Bounds on the lowest ²T₁u and ⁴T₁g levels of H₆³⁺ (regular octahedron, R = 1.25 bohr)

Three electrons move in the continuum around fixed nuclei: H(1) and H(2) are the poles of a regular octahedron with every edge R, and H(3), H(4), H(5) and H(6) go round its equator, where R = 1.25. In atomic units Ĥ = h₁ + h₂ + h₃ + 1/r₁₂ + 1/r₁₃ + 1/r₂₃, with h = −∇²/2 − 1/r_H(1) − 1/r_H(2) − 1/r_H(3) − 1/r_H(4) − 1/r_H(5) − 1/r_H(6). Energies omit the nuclear repulsion, 12·1/1.25 + 3·1/1.768 ≈ 11.297. The point group is Oh, with H(1) at (0, 0.88, 0) and the others placed by symmetry. In each of the sectors ²T₁u (transforming like z) and ⁴T₁g (transforming like xy(x² − y²)), the levels are E₀ ≤ E₁ ≤ …, with each multiplet counted once. Enclose E₀.

Bounds are rounded outwards (lower ones and ρ down, upper ones up). Percentage gaps come from the printed numbers.

The simplest bound unites the centres. With the hydrogen-like g_A = −∇²/2 − 6/r_A, h = (1/6)g_H(1) + (1/6)g_H(2) + (1/6)g_H(3) + (1/6)g_H(4) + (1/6)g_H(5) + (1/6)g_H(6), so dropping the repulsion and filling each g's shells gives at least −40.5 for doublets (1s² 2s) and −27 for quartets (1s 2s 2p). The states of h below −0.89 are counted by the eigenvalues above 1 of its Birman–Schwinger kernel. Expanding that in 1710 Sturmians, with a bound on the rest, shows that eigenvalue number 30 is at most 0.925, so there are only 29: 3×a₁g + 4×t₁u + 2×eg + 2×t₂g + t₂u + a₂u. Gaussian orbitals |i⟩ approximate those, and a₁g + eg + t₂g more allow for correlation. Bounds on their residuals prove h ≥ Σ eᵢ|i⟩⟨i| − 0.89(1 − P), where P projects on all 35. These are the main ones used below, with their radius about the centre of charge and their e:

orbital | √⟨r²⟩ | e
1a₁g | 0.970 | −4.872
1t₁u | 1.33 | −3.296
2a₁g | 2.15 | −2.196
1eg | 1.81 | −2.085
1t₂g | 2.1 | −1.850
2t₁u | 2.8 | −1.598
3t₁u | 3.1 | −1.136
1t₂u | 3.2 | −1.119
4t₁u | 4.9 | −0.946

Without repulsion a configuration has its bare energy, the sum of its e. Bazley's projection restores part of the repulsion: by Cauchy–Schwarz, 1/r₁₂ is at least the operator that is (Q r₁₂ Q)⁻¹ on a set Q of orbital pairs and 0 elsewhere. One use of it is to split Ĥ into pairs, as half the sum of hᵢ + hⱼ + 2/rᵢⱼ. Each term is then above −6.947 (³T₁u) as a triplet and −8.026 (¹A₁g) as a singlet. That gives (3/4)(−6.947 − 8.026) ≥ −11.230 for doublets, which have on average 3/2 pairs of each kind, and (3/2)(−6.947) ≥ −10.421 for quartets, whose three pairs are all triplets. With the three projected repulsions kept together, a state with an electron outside P is only known to lie above the other two electrons' bound plus that electron's −0.89. That is a ceiling on the bounds, at −8.848 − 0.89 = −9.738 for doublets and −7.545 − 0.89 = −8.435 for quartets. With all pairs in Q, the sectors with the lowest bounds are:

sector | lowest configuration | bare | configurations | E₀ ≥
²T₁u | (1a₁g)² 1t₁u | −4.872 − 4.872 − 3.296 = −13.040 | 974 | −10.821
²A₁g | (1a₁g)² 2a₁g | −4.872 − 4.872 − 2.196 = −11.940 | 381 | −10.084
²Eg | (1a₁g)² 1eg | −4.872 − 4.872 − 2.085 = −11.829 | 653 | −9.884
²T₂g | (1a₁g)² 1t₂g | −4.872 − 4.872 − 1.850 = −11.594 | 920 | −9.769
²T₁g | 1a₁g (1t₁u)² | −4.872 − 3.296 − 3.296 = −11.464 | 810 | ceiling
⁴T₁g | 1a₁g (1t₁u)² | −4.872 − 3.296 − 3.296 = −11.464 | 409 | −9.636
⁴T₁u | 1a₁g 1t₁u 2a₁g | −4.872 − 3.296 − 2.196 = −10.364 | 427 | −8.828
⁴T₂u | 1a₁g 1t₁u 1eg | −4.872 − 3.296 − 2.085 = −10.253 | 407 | −8.624
⁴A₂u | 1a₁g 1t₁u 1t₂g | −4.872 − 3.296 − 1.850 = −10.018 | 144 | −8.518
⁴Eu | 1a₁g 1t₁u 1t₂g | −4.872 − 3.296 − 1.850 = −10.018 | 263 | −8.472

The next bare energies in ²T₁u are (1a₁g)² 2t₁u at −11.342, (1a₁g)² 3t₁u at −10.880 and (1a₁g)² 4t₁u at −10.690. The next bare energies in ⁴T₁g are 1a₁g 1t₁u 2t₁u at −9.766, 1a₁g 1t₁u 3t₁u at −9.304 and 1a₁g 1t₁u 1t₂u at −9.287. With Q limited to pairs of the lowest orbitals (58 s in all), the ceiling and the first two levels' bounds are:

orbitals | ²T₁u ceiling | E₀ ≥ | E₁ ≥ | ⁴T₁g ceiling | E₀ ≥ | E₁ ≥
4 | −9.802 | −10.958 | −10.511 | −8.480 | −9.745 | −9.189
5 | −9.779 | −10.928 | −10.488 | −8.468 | −9.726 | −9.177
7 | −9.778 | −10.911 | −10.487 | −8.463 | −9.716 | −9.172
13 | −9.769 | −10.876 | −10.016 | −8.450 | −9.676 | −8.697
19 | −9.763 | −10.866 | −9.820 | −8.447 | −9.670 | −8.677
29 | −9.760 | −10.856 | ceiling | −8.444 | −9.660 | ceiling
30 | −9.743 | −10.838 | ceiling | −8.439 | −9.652 | ceiling
35 | −9.738 | −10.821 | ceiling | −8.435 | −9.636 | ceiling

For a normalized ψ of K symmetrized correlated Gaussians, λ = ⟨Ĥ⟩ is an upper bound and r = (Ĥ − λ)ψ is the residual. If λ < ρ ≤ E₁, then (Ĥ − E₀)(Ĥ − ρ) ≥ 0, which gives Temple's E₀ ≥ λ − ‖r‖²/(ρ − λ). Even with half its kinetic energy, h is certified to stay above −5.8. So with T the electrons' kinetic energy and any s > 0, Ĥ + c ≥ (T + s)/2 for c = 17.4 + s/2. Dividing the product by Ĥ + c discounts the residual's short wavelengths, and gives the weighted bound E₀ ≥ λ − μ(ρ + c)/(ρ − λ) for a certified μ ≥ 2⟨r|(T + s)⁻¹|r⟩. Both norms are rounded up far enough to cover the rounding of λ.

²T₁u has ρ = −9.738, s = 2 and c = 18.4:

K | λ | ‖r‖² | μ | Temple's bound | weighted bound | seconds
1 | −10.539 | 3.46 | 0.326 | −14.86 | −14.065 | 0.6
2 | −10.610 | 2.82 | 0.212 | −13.85 | −12.716 | 1.3
4 | −10.693 | 2.11 | 0.0788 | −12.91 | −11.408 | 3.6
8 | −10.717 | 1.22 | 0.0272 | −11.97 | −10.958 | 9.7
16 | −10.7266 | 0.804 | 0.00870 | −11.540 | −10.8029 | 34
32 | −10.7293 | 0.413 | 0.00271 | −11.146 | −10.7530 | 110

In the last row ρ − λ = 0.9913, so the weighted bound subtracts 0.00271·8.662/0.9913 ≤ 0.0237.

⁴T₁g has ρ = −8.435, s = 5 and c = 19.9:

K | λ | ‖r‖² | μ | Temple's bound | weighted bound | seconds
1 | −9.446 | 2.87 | 0.198 | −12.29 | −11.692 | 0.5
2 | −9.540 | 2.07 | 0.0779 | −11.42 | −10.349 | 1.1
4 | −9.572 | 1.33 | 0.0306 | −10.75 | −9.881 | 3.4
8 | −9.582 | 1.07 | 0.0156 | −10.515 | −9.738 | 10
16 | −9.5892 | 0.461 | 0.00383 | −9.989 | −9.6273 | 31
32 | −9.59083 | 0.244 | 0.00101 | −9.802 | −9.60085 | 100

In the last row ρ − λ = 1.15583, so the weighted bound subtracts 0.00101·11.465/1.15583 ≤ 0.01002.

Here are the lower bounds together. In brackets is each one's gap to the best upper bound, relative to the ionization energy (the ion's ground energy, from a separate trial function, less this level's upper bound: −8.803 + 10.729 = 1.926 for ²T₁u) and the mean electron repulsion (1.772 for ⁴T₁g).

method | ²T₁u | ⁴T₁g
united centres | −40.5 (1546%) | −27 (982%)
bare | −13.040 (120%) | −11.464 (106%)
pairs | −11.230 (26%) | −10.421 (47%)
Bazley, 35 orbitals | −10.821 (4.8%) | −9.636 (2.5%)
Temple | −11.146 (22%) | −9.802 (12%)
weighted | −10.7530 (1.2%) | −9.60085 (0.57%)
E₀ ∈ | [−10.7530, −10.7293] | [−9.60085, −9.59083]

⁴T₁g − ²T₁u is in [1.12845, 1.16217], and the first row whose bound on ⁴T₁g proves that order is "pairs". Adding at least 11.297 for the centres puts ²T₁u above 0.544, at least 2.044 above separated ground-state H + H + H + H⁺ + H⁺ + H⁺ (−1/2 − 1/2 − 1/2 = −1.5). Adding at least 11.297 for the centres puts ⁴T₁g above 1.696, at least 3.196 above separated ground-state H + H + H + H⁺ + H⁺ + H⁺. The lowest doublet is ²T₁u, as the same methods give ²A₁g ≥ −10.084, ²Eg ≥ −9.884, ²T₂g ≥ −9.769 and at least −9.738 in every other sector. The lowest quartet is ⁴T₁g, as the same methods give ⁴T₁u ≥ −8.828, ⁴T₂u ≥ −8.624, ⁴A₂u ≥ −8.518 and at least −8.472 in every other sector. The last trial functions have these means, which are not bounds (Σ runs over the electrons or their pairs, and equivalent centres are averaged):

state | kinetic energy | r₁₂ | Σ1/rᵢⱼ | Σ1/r_H(1)
²T₁u | 3.648 | 1.73 | 2.130 | 2.751
⁴T₁g | 4.279 | 1.93 | 1.772 | 2.607